Sturmian bounds for LiHe₂H⁷⁺ as an uneven chain

Nuclei 1–4, of charges 2, 3, 1, 2, are fixed on the z axis at 0, 1, 2 and 3.5. An electron in ℝ³, at distances r₁, …, r₄ from them, has H = −½Δ − 2/r₁ − 3/r₂ − 1/r₃ − 2/r₄ in atomic units. We enclose its ground energy E.

Bounds are rounded outwards (lower ones down, upper ones up), and the ratios Mv/v up for E's lower bound and down for its upper one. Gaps and percentages of −E come from the printed bounds.

The point group is C∞v, and no two sites are equivalent. The table gives the distances Rᵢⱼ, the potential of the other charges Zⱼ, and ⟨H⟩ (rounded up) in each nucleus's own 1s orbital. Distances, overlaps and matrices are shown rounded, but used unrounded.
site | to 1 | to 2 | to 3 | to 4 | Σ Zⱼ/Rᵢⱼ | 1s energy
1 | 0 | 1 | 2 | 3.5 | 4.07 | −5.90
2 | 1 | 0 | 1 | 2.5 | 3.80 | −8.27
3 | 2 | 1 | 0 | 1.5 | 5.33 | −4.80
4 | 3.5 | 2.5 | 1.5 | 0 | 2.44 | −4.43
Site 2 gives E ≤ −8.27, and merging all 8 units of charge gives E ≥ −32.

In the inner product of −½Δ + k²/2, k/rᵢ = Σₙ Pᵢₙ/n, where Pᵢₙ projects on the n² Sturmians of shell n about site i (hydrogen orbitals, all with exponent k). So H ≥ −k²/2 exactly when K = Σ ZᵢPᵢₙ/n is at most k (Birman–Schwinger). Past shell N, replacing 1/n by 1/(N+1) raises K and gives a lower bound on E, while replacing it by 0 gives an upper bound. As Σₙ Pᵢₙ = 1, either leaves a finite matrix.

For N = 1, K ≤ 4 + ½Σ ZᵢPᵢ₁, and that sum's nonzero eigenvalues are those of Mᵢⱼ = S(Rᵢⱼ)Zⱼ, with the overlap S(R) = (1+kR)e^(−kR). For a positive v, the top one lies between the least and greatest (Mv)ᵢ/vᵢ (Collatz–Wielandt). At k = 5.6, S(1) = 0.024, S(1.5) = 0.0021 and the rest are under 0.0005. Here are M and a v:
M | 1 | 2 | 3 | 4 | v | Mv/v
1 | 2 | 0.073 | <0.001 | <0.001 | 1 | 2.074
2 | 0.049 | 3 | 0.024 | <0.001 | 1 | 3.074
3 | <0.001 | 0.073 | 1 | 0.004 | 1 | 1.078
4 | <0.001 | <0.001 | 0.002 | 2 | 1 | 2.003
So K ≤ 4 + 3.074/2 ≤ 5.6, and E ≥ −15.68.
For the upper bound, K ≥ Σ ZᵢPᵢ₁. At k = 3.15, S(1) = 0.178, S(1.5) = 0.051, S(2) = 0.013, S(2.5) = 0.0034 and the rest are under 0.0005. Here are M and a v:
M | 1 | 2 | 3 | 4 | v | Mv/v
1 | 2 | 0.534 | 0.013 | <0.001 | 2 | 3.340
2 | 0.356 | 3 | 0.178 | 0.007 | 5 | 3.177
3 | 0.027 | 0.534 | 1 | 0.102 | 1 | 3.721
4 | <0.001 | 0.010 | 0.051 | 2 | 0 | –
So K reaches 3.177 ≥ 3.15, and E ≤ −4.96125.

More shells, with k tuned, give these bounds in interval arithmetic. Only functions invariant under C∞v are needed, as the ground state is positive.
N | functions | tail 8/(N+1) | lower | upper | gap/(−E) | time
1 | 4 | 4 | −15.2 | −5.0 | 122% | 20 ms
2 | 12 | 8/3 | −11.1 | −6.0 | 61% | 10 ms
3 | 24 | 2 | −9.67 | −6.96 | 33% | 10 ms
4 | 40 | 8/5 | −9.09 | −7.36 | 21% | 10 ms
6 | 84 | 8/7 | −8.62 | −7.83 | 9.5% | 20 ms
8 | 144 | 8/9 | −8.47 | −8.13 | 4.1% | 40 ms
12 | 312 | 8/13 | −8.40 | −8.28 | 1.4% | 80 ms
16 | 544 | 8/17 | −8.370 | −8.318 | 0.62% | 0.3 s
20 | 840 | 8/21 | −8.361 | −8.332 | 0.35% | 0.8 s
From N = 12 to 20 the gap falls like N^−2.8. The upper bound passes site 2's −8.27 by N = 12. An uncertified Ritz calculation in 235 Gaussians gives −8.350.

A cut only misprices the weight beyond it. Here, uncertified, are the N = 20 trial state's weights ⟨Pᵢₙ⟩ in percent, the Gaussians' ⟨1/rᵢ⟩ = −∂E/∂Zᵢ, and the same derivative of the N = 2 lower bound.
site | n=1 | 2 | 3 | 4 | 5 | 6 | 7 | 8 | 9 | n>9 | ⟨1/rᵢ⟩ | at N=2
1 | 7.2 | 18.9 | 32.3 | 20.3 | 7.2 | 3.9 | 2.4 | 1.5 | 1.1 | 5.2 | 1.11 | 1.61
2 | 88.4 | 9.5 | 1.4 | 0.2 | 0.2 | 0.1 | 0.1 | <0.1 | <0.1 | 0.1 | 2.95 | 4.43
3 | 2.8 | 14.9 | 33.0 | 25.1 | 9.2 | 4.4 | 2.5 | 1.5 | 1.1 | 5.5 | 0.972 | 1.55
4 | <0.1 | <0.1 | 0.2 | 1.7 | 7.2 | 16.7 | 20.8 | 14.3 | 8.7 | 30.4 | 0.393 | 1.49
So ⟨−½Δ⟩ ≈ −8.350 + 2×1.11 + 3×2.95 + 0.972 + 2×0.393 ≈ 4.5. Cutting only some sites from 20 shells to 2 drops the lower bound from −8.361 to −9.835 for {4} (18% of −E), −8.825 for {1} (5.6%), −8.595 for {3} (2.8%) and −8.374 for {2} (0.16%).

Changing the charge of {3}, at N = 20:
charge | E
0.25 | [−7.653, −7.623]
0.5 | [−7.885, −7.855]
0.75 | [−8.121, −8.091]
1 | [−8.361, −8.332]
1.25 | [−8.607, −8.577]
1.5 | [−8.859, −8.829]
E is concave in it, with slope −⟨1/r₃⟩. So the chords from 1 to 0.25 and 1.5 prove 0.90 ≤ ⟨1/r₃⟩ ≤ 1.06.